Bose–Hubbard model on the square bilayer at fixed chemical potential: moment bootstrap

Each site of the infinite square bilayer (one layer directly above the other) holds any number of bosons, n = b†b. A site has 4 in-plane bonds and 1 interlayer bond.
H = −Σ_in-plane (b_i†b_j + h.c.) − 2 Σ_interlayer (b_i†b_j + h.c.) + 5 Σ n_i(n_i − 1) − 8 Σ n_i.
Bound e, the lowest energy per site over all particle numbers.

Bounds and proved ranges are rounded outwards (lower ends down, upper ends up). Gaps come from the rounded bounds.

For a first lower bound, dropping (b_i − b_j)†(b_i − b_j) ≥ 0 from every bond leaves 5n(n − 1) − 14n on each site. For n = 0, 1, 2, … this convex function starts 0, −14, −18, −12, 4, so e ≥ −18.

Trial states give the upper bounds −13.131 from a mean-field product with ⟨n⟩ = 1.71 and |⟨b⟩| = 1.20; −13.235 from a product of clusters of 4 sites.

The bootstrap works with the moments of a large periodic lattice's ground state, which stays a ground state when averaged over the space group, complex conjugation and the global phase. Let 1 be a neighbour of site 0 across an in-plane bond and 2 be a neighbour across an interlayer bond, and average over the choices. Then
e = −8⟨n⟩ + 5⟨b†²b²⟩ − 4⟨b₀†b₁⟩ − 2⟨b₀†b₂⟩.
Minimizing this under constraints that the ground state obeys gives a lower bound. For any operators O, the matrix ⟨O†O′⟩ is positive (positivity), and ⟨[H, O]⟩ = 0 (stationarity). As no O can lower the energy, the matrix G(O, O′) = ½⟨O†[H, O′] + O′†[H, O]⟩ is positive too (stability). For example,
G(b, b) = 8⟨n⟩ − 10⟨b†²b²⟩ + 4⟨b₀†b₁⟩ + 2⟨b₀†b₂⟩
G(b†, b†) = −8 + 12⟨n⟩ + 10⟨b†²b²⟩ − 4⟨b₀†b₁⟩ − 2⟨b₀†b₂⟩
G(n, n) = 4⟨b₀†b₁⟩ + 2⟨b₀†b₂⟩
G(b², b²) = 6⟨b†²b²⟩ − 20⟨b†³b³⟩ + 8⟨b₀†²b₀b₁⟩ + 4⟨b₀†²b₀b₂⟩
G(b†b², b†b²) = −2⟨b†²b²⟩ − 22⟨b†³b³⟩ − 10⟨b†⁴b⁴⟩ + 8⟨b₀†²b₀b₁⟩ + 4⟨b₀†²b₀b₂⟩ + 4⟨b₀†³b₀²b₁⟩ + 2⟨b₀†³b₀²b₂⟩
G(b†², b†²) = −12 + 96⟨n⟩ + 114⟨b†²b²⟩ + 20⟨b†³b³⟩ − 16⟨b₀†b₁⟩ − 8⟨b₀†b₂⟩ − 8⟨b₀†²b₀b₁⟩ − 4⟨b₀†²b₀b₂⟩
G(b, b†b²) = −2⟨b†²b²⟩ − 10⟨b†³b³⟩ + 4⟨b₀†²b₀b₁⟩ + 2⟨b₀†²b₀b₂⟩

The first rung is positivity for the operators 1, b₀², b₀³, and b, b† and n on site 0 and its 5 neighbours. Later rungs add stationarity and stability, which grow with the moments in use, and these groups of operators with their adjoints (not counting any that the first rung has):
hops (10 operators): b_i†b_j, n_j on bonds at site 0
far (24 operators): b within two steps
cubics (52 operators): b_i, n_i b_i, n_i b_j, b_i†b_j² on the hops' bonds
pairs (21 operators): b_i², b_i b_j there
quartics (31 operators): b_i†²b_i², b_i†²b_i b_j, n_i n_j there
integers: ⟨O†(n₀ − m)(n₀ − m − 1)O′⟩ is positive, for m = 0…3 and O of degree 2 or less
Each dual certificate is checked in interval arithmetic. Its residual is controlled by a priori bounds ⟨b†ᵏbᵏ⟩ ≤ 2.4, 3.4, 3.7, 3.7, … for k = 1, 2, …, which follow from G(bᵏ, bᵏ) ≥ 0.

Each row keeps the earlier constraints. Where there was a choice, the first column shows the gap that each candidate would leave, and the best was taken. Gaps to −13.235 are relative to the size of the best trial state's hopping energy, which is 8.72.
gap if added | added | moments | largest matrix | e ≥ | gap | seconds (other candidates excluded)
– | first rung | 13 | 7 | −18.051 | 55% | 0.02
– | stationarity and stability | 22 | 7 | −18.051 | 55% | 0.03
hops 12%, far 55%, cubics 19%, pairs 55%, quartics 40%, integers 55% | hops | 108 | 17 | −14.248 | 12% | 0.08
far 12%, cubics 7.6%, pairs 8.7%, quartics 6.5%, integers 12% | quartics | 253 | 48 | −13.799 | 6.5% | 0.3
far 6.5%, cubics 5.7%, pairs 6.5%, integers 6.1% | cubics | 676 | 48 | −13.732 | 5.7% | 1
far 4.2%, pairs 5.7%, integers 5.6% | far | 887 | 48 | −13.598 | 4.2% | 3
pairs 4.1%, integers 4.1% | integers | 887 | 48 | −13.594 | 4.1% | 4
– | pairs | 887 | 48 | −13.590 | 4.1% | 4
The last rung has 86 stationarity equations. Its gap is 8.9% without stability, 7.6%* without quartics, 6.4% without hops, 6.1% without cubics, 5.6% without far, 4.2% without stationarity and still 4.1% without integers or without pairs. An asterisk means that the solver stalled short of the optimum, and the entry is the best that was certified with those constraints or some of them.

Some optimal moments of the first and last rungs follow. They are uncertified, and quantities at an optimum use their unrounded values. Extremizing a moment on the last rung, with the energy held below the best trial state's, proves a range for it. A dash marks a first-rung moment that isn't in e.
moment | first rung | last rung | proved range
⟨n⟩ | 1.90 | 1.73 | 1.62 to 1.83
⟨b†²b²⟩ | 1.71 | 1.83 | 1.55 to 2.08
⟨b₀†b₁⟩ | 1.90 | 1.46 | 1.26 to 1.55
⟨b₀†b₂⟩ | 1.90 | 1.51 | 1.25 to 1.61
⟨n₀n₁⟩ | – | 2.92 | 2.54 to 3.28
⟨b†³b³⟩ | – | 1.01 | 0.71 to 1.25
At the last optimum, G(b, b†b²)² ≤ G(b, b) G(b†b², b†b²) reads 1.59² ≤ 4.45 × 4.25. The density is strictly between 1 and 2, which excludes a Mott insulator of integer filling. In all, −13.590 ≤ e ≤ −13.235. Fitted to the last rung's moments, the operator A ≈ b₀ + 0.74n₀b₀ − 0.28 Σ_in-plane b_j − 0.69 Σ_interlayer b_j + 0.052n₀ Σ_in-plane b_j + 0.038n₀ Σ_interlayer b_j − 0.014 Σ_in-plane n_j b_j − 0.37 Σ_interlayer n_j b_j has ⟨A†A⟩ = 0.0025 before rounding, against 1.7 for its first term alone, so its square is a nearly tight constraint.

With stationarity, stability, hops, quartics and cubics added, at other chemical potentials:
coefficient of Σ n | e ≥ | trial state's e | ⟨n⟩
−3 | −6.36 | −5.95 | 1.02 to 1.35
−11/2 | −9.72 | −9.26 | 1.28 to 1.61
−21/2 | −18.40 | −17.86 | 1.81 to 2.13
−13 | −23.70 | −23.13 | 2.07 to 2.38